Partition function of an Ising ferromagnet on a Möbius ladder of 4 rungs

Spins σ = ±1 on sites a to h have H = −ΣJσσ′ over 12 bonds.
J = 1: ab, ae, ah, bc, bf, cd, cg, de, dh, ef, fg, gh
Bound ln Z at kT = 2.

Bounds are rounded outwards (lower ones down, upper ones up), and the gaps between them come from the printed numbers.

As a trial state, keep only the tree ah, bc, cd, cg, de, dh, fg. Correlations multiply along it, with t = tanh(1/2) = 0.4621, so the other bonds' J⟨σσ⟩ are: ab via hdc, t⁴; ae via hd, t³; bf via cg, t³; ef via dcg, t⁴; gh via cd, t³. Gibbs–Bogoliubov adds (3t³ + 2t⁴)/T to 8 ln 2 + 7 ln cosh(1/2), so ln Z ≥ 6.579. Retuning the tree's correlations gives 7.008, with dh moving most, to 0.92.

If a random tree contains each bond with probability ρ, then H is the mean of tree models with couplings J/ρ, and convexity bounds ln Z from above. With the two trees
ab, ah, cg, de, ef, fg, gh
ae, bc, bf, cd, de, dh, gh
equally likely, ln Z ≤ 8 ln 2 + 5 ln cosh(1) + 2 ln cosh(1/2) ≤ 7.955. Over all 392 spanning trees, ρ is the effective resistance: 4/7 on ae, bf, cg, dh; 33/56 on ab, ah, bc, cd, de, ef, fg, gh. That gives 7.853.

Any n sites can hold Σρ ≤ n − 1, and within that limit the best ρ evens out |J|/ρ. The densest part is the whole graph, with Σ|J| = 12 for seven tree bonds. So ln Z ≤ 8 ln 2 + 7 ln cosh(6/7) ≤ 7.853, whatever the signs.

Splitting Z by the relative signs of some spins merges them into one, which feels the sum of their fields. Each line bounds one branch's ln Z with its own best ρ, after any constant ΣJσσ′/T among the merged spins.
a = d: field b + c + 2e + 2h; 7 ln 2 + 6 ln cosh(1) ≤ 7.455
a = −d: field b − c; 7 ln 2 + 4 ln cosh(3/4) + 2 ln cosh(1/2) ≤ 6.126
a = d = b: field 2c + 2e + f + 2h; 1/2 + 6 ln 2 + 5 ln cosh(11/10) ≤ 7.2186
a = d = −b: field 2e − f + 2h; −1/2 + 6 ln 2 + 4 ln cosh(1) + ln cosh(1/2) ≤ 5.5142
a = −d = b: field f; 1/2 + 6 ln 2 + 5 ln cosh(1/2) ≤ 5.2595
a = −d = −b: field −2c − f; −1/2 + 6 ln 2 + ln cosh(1) + 2 ln cosh(3/4) + 2 ln cosh(1/2) ≤ 4.8495
a = d = b = g: field 3c + 2e + 2f + 3h; 1/2 + 5 ln 2 + 2 ln cosh(3/2) + 2 ln cosh(5/4) ≤ 6.9482
a = d = b = −g: field c + 2e + h; 1/2 + 5 ln 2 + ln cosh(1) + 3 ln cosh(1/2) ≤ 4.7599
a = d = −b = g: field c + 2e + 3h; −1/2 + 5 ln 2 + ln cosh(3/2) + ln cosh(1) + 2 ln cosh(1/2) ≤ 4.4952
a = d = −b = −g: field −c + 2e − 2f + h; −1/2 + 5 ln 2 + 2 ln cosh(5/4) + 2 ln cosh(1/2) ≤ 4.4775
a = −d = b = g: field c + 2f + h; 1/2 + 5 ln 2 + ln cosh(1) + 3 ln cosh(1/2) ≤ 4.7599
a = −d = b = −g: field −c − h; 1/2 + 5 ln 2 + 3 ln cosh(1/2) ≤ 4.3261
a = −d = −b = g: field −c + h; −1/2 + 5 ln 2 + 3 ln cosh(1/2) ≤ 3.3261
a = −d = −b = −g: field −3c − 2f − h; −1/2 + 5 ln 2 + ln cosh(3/2) + ln cosh(1) + 2 ln cosh(1/2) ≤ 4.4952
The table sums Z over these branches and those of further splits, giving each its own retuned tree for the lower bound. The spins are picked greedily for the upper bound, in an untimed search. Gaps are relative to ln Z − 8 ln 2, which by enumeration is 1.807.
spins merged | ln Z ≥ | ln Z ≤ | gap | time
ad | 7.237 | 7.690 | 25% | 0.05 s
adb | 7.302 | 7.567 | 15% | 0.07 s
adbg | 7.344 | 7.406 | 3.4% | 0.05 s
adbge | 7.351 | 7.352 | 0.055% | 0.02 s

Of four rings of 4 bonds, none is frustrated; of eight rings of 5 bonds, none is frustrated. Enumeration gives the levels −12 (×2), −6 (×16), −4 (×28), −2 (×48), … and ln Z = 7.352. Bethe's choice ρ = 1 gives 6.987, which the bounds already show to be too low. At other temperatures, without branching, ln Z is bounded as follows.
T | tree ≥ | exact | reweighted ≤
8 | 5.60 | 5.64 | 5.71
4 | 5.77 | 5.94 | 6.17
1 | 12.70 | 12.72 | 12.92
1/2 | 24.69 | 24.69 | 24.71